The second Fᵉ level of four bosons on a centre of charge 6, by projecting the repulsion

Four identical spinless bosons of unit mass and charge −1 move around a fixed charge Z = 6. In the continuum and in atomic units, H = Σᵢ(pᵢ²/2 − 6/rᵢ) + Σᵢ<ⱼ 1/rᵢⱼ. The sector Fᵉ has L = 3 and even parity, with multiplets at E₁ ≤ E₂ ≤ …. Enclose E₂.

Bounds and ranges are rounded outwards (lower ends down, upper ends up), with the blocks' levels rounded down. The shares kept and each step's gap come from the printed numbers.

Without repulsion the orbitals lie at −18/n², and Fᵉ begins with 1s²2p4f at −41.625; 1s²2p5f at −41.22; 1s²2p6f at −41. So E₂ ≥ −41.22. As Z → ∞ the second level becomes 1s²2p5f. The hydrogenic Slater integrals of 1s²2p5f, in units of Z, are F⁰ = 5/8 for 1s²; F⁰ = 59/243, G¹ = 112/2187 for 1s2p; F⁰ = 0.04000, G³ = 1.160×10⁻⁵ for 1s5f; F⁰ = 0.03985, F² = 0.004775, G² = 0.001879, G⁴ = 0.001238 for 2p5f.

For a projector P on pair functions, Cauchy–Schwarz gives 1/r₁₂ ≥ P(P r₁₂ P)⁻¹P (Bazley). With a single function this replaces ⟨1/r₁₂⟩ by 1/⟨r₁₂⟩. At Z = 6 the six pairs of 1s²2p5f Fᵉ are:
pair | number | ⟨1/r₁₂⟩ | ⟨r₁₂⟩ | share kept
1s² S | 1 | F⁰ = 3.750 | 0.3646 | 73%
1s2p P° | 2 | F⁰ + G¹/3 = 1.559 | 0.8514 | 75%
1s5f F° | 2 | F⁰ + G³/7 = 0.2400 | 5.257 | 79%
2p5f Fᵉ | 1 | F⁰ − F²/5 − 3G²/35 + G⁴/21 = 0.2328 | 5.329 | 81%
Summed over pairs, that keeps 5.66 of a repulsion of 7.58.

Let P cover all pairs from 1s, 2p, 4f–5f, so that a boson outside this set feels no repulsion. Lower all omitted orbitals of each l to the first of them, written for instance ≥3d (Fox). This comparison Hamiltonian splits into blocks. The inner block, with all four in the set, has 62 states, starting at −35.678 and −35.334. The others have infinitely degenerate levels. Here are the lowest few, one for each symmetry of the core, which is named by its largest component:
1s² S + ≥3d, ≥3d: −33.248 − 18/9 − 18/9 ≥ −37.248
1s²2p P° + ≥6f: −35.399 − 18/36 ≥ −35.899
1s²4f F° + ≥3p: −33.750 − 18/9 ≥ −35.750
The first undercuts −35.334, so E₂ ≥ −37.248.

Next we add hydrogenic shells or compact orbitals r^(l+j) exp(−12r), j = 0, 1, …, whose one-boson levels are also replaced by lower bounds. Compact (1,1) means one s and one p in all. At each step E₂ lies above the lesser of the two block columns, and below full CI in the same orbitals, all verified in interval arithmetic. Gaps are relative to 6.690, the best CI energy's rise above −41.22, and times leave out the integrals and the other moves.
step | added | states | inner block's second level | lowest other block | CI | gap | seconds | other moves tried, and their gaps
1 | 1s, 2p, 4f–5f | 62 | −35.334 | S + ≥3d, ≥3d at −37.248 | −33.383 | 58% | 0.07 | –
2 | 3p, 3d, 6f–7f | 1171 | −35.557 | P° + ≥8f at −35.656 | −34.322 | 20% | 0.2 | compact (1,1): 48%
3 | compact (1,1) | 1838 | −34.995 | P° + ≥8f at −35.094 | −34.394 | 10% | 0.3 | 8f–9f: 18%
4 | compact (2,2,1) | 3788 | −34.782 | P° + ≥8f at −34.881 | −34.475 | 6.1% | 0.5 | 8f–9f: 9.0%
5 | compact (3,3,2,1) | 10718 | −34.693 | P° + ≥8f at −34.792 | −34.511 | 4.2% | 2.9 | 4d, 8f–9f: 4.5%
6 | 4d, 8f–9f | 26298 | −34.691 | P° + ≥10f at −34.687 | −34.512 | 2.7% | 12 | compact (5,4,3,2): 3.3%
7 | compact (5,4,3,2) | 53915 | −34.648 | P° + ≥10f at −34.645 | −34.530 | 1.8% | 23 | 4p, 10f: 2.4%
Step 2 moves the limiting block's ≥3d to ≥4d for two bosons, worth 18(1/9 − 1/16 + 1/9 − 1/16) = 1.75, and the bound, now set by P° + ≥8f, gains 1.592. Step 6 moves the limiting block's ≥8f to ≥10f, worth 18(1/64 − 1/100) = 0.101, and the bound, now set by the inner block, gains 0.101. Thus −34.648 ≤ E₂ ≤ −34.530, from step 7.

These diagnostics are uncertified, and use unrounded values. The last CI state's repulsion of 5.76 comes mainly from the pair symmetries below. The fourth column is the share that the projection misses in each step's own CI state. The last is how far the second inner level, whichever state that then is, falls if this symmetry's repulsion is dropped.
symmetry | pairs | repulsion | missed at steps 1–7 | fall
S | 1.00 | 3.44 | 27%, 26%, 6.4%, 3.0%, 2.1%, 2.1%, 1.7% | 3.54
P° | 2.00 | 1.95 | 25%, 8.1%, 5.1%, 2.7%, 1.4%, 1.3%, 0.84% | 2.50
F° | 2.00 | 0.245 | 16%, 0.22%, 0.21%, 0.22%, 0.22%, 0.11%, 0.11% | 0.332
Fᵉ | 1.00 | 0.120 | 16%, 1.5%, 1.5%, 1.4%, 1.3%, 1.1%, 1.1% | 0.137
In all 0.076 is missed, 76% of it in S pairs, against a last gap of 0.118. Traces aside, the CI state (in brackets, the inner block's) has 1.999 (1.999) s, 1.001 (1.001) p and 1.000 (1.000) f bosons, and in unscreened orbitals it includes 45% (48%) 1s²2p6f, 21% (21%) 1s²2p7f, 13% (9.1%) 1s²3p6f and 10% (11%) 1s²2p4f.

A core with L = 0 and even parity can't couple with a free boson to Fᵉ. The Fᵉ continuum starts at the lowest P° level of three bosons, which a separate calculation puts in [−34.37, −34.36]. So E₂ is bound by 0.16 to 0.29. Step 7's other eigenvalues put E₁ in [−34.753, −34.633]. With the inner block's next level in place of its second, the best step gives only E₃ ≥ −34.645, which proves no gap above E₂.

Beyond first order, Δ = E₂ + (229/200)Z² − 1.26353Z lies in [−1.010, −0.891]. Projection and CI at other charges give:
Z = 4 (1s, 2p–4p, 3d–5d, 4f–8f, 5g + 14 compact): E₂ in [−14.287, −14.157], Δ in [−1.022, −0.891]
Z = 10 (1s, 2p–3p, 3d, 4f–8f + 14 compact): E₂ in [−102.996, −102.735], Δ in [−1.132, −0.870]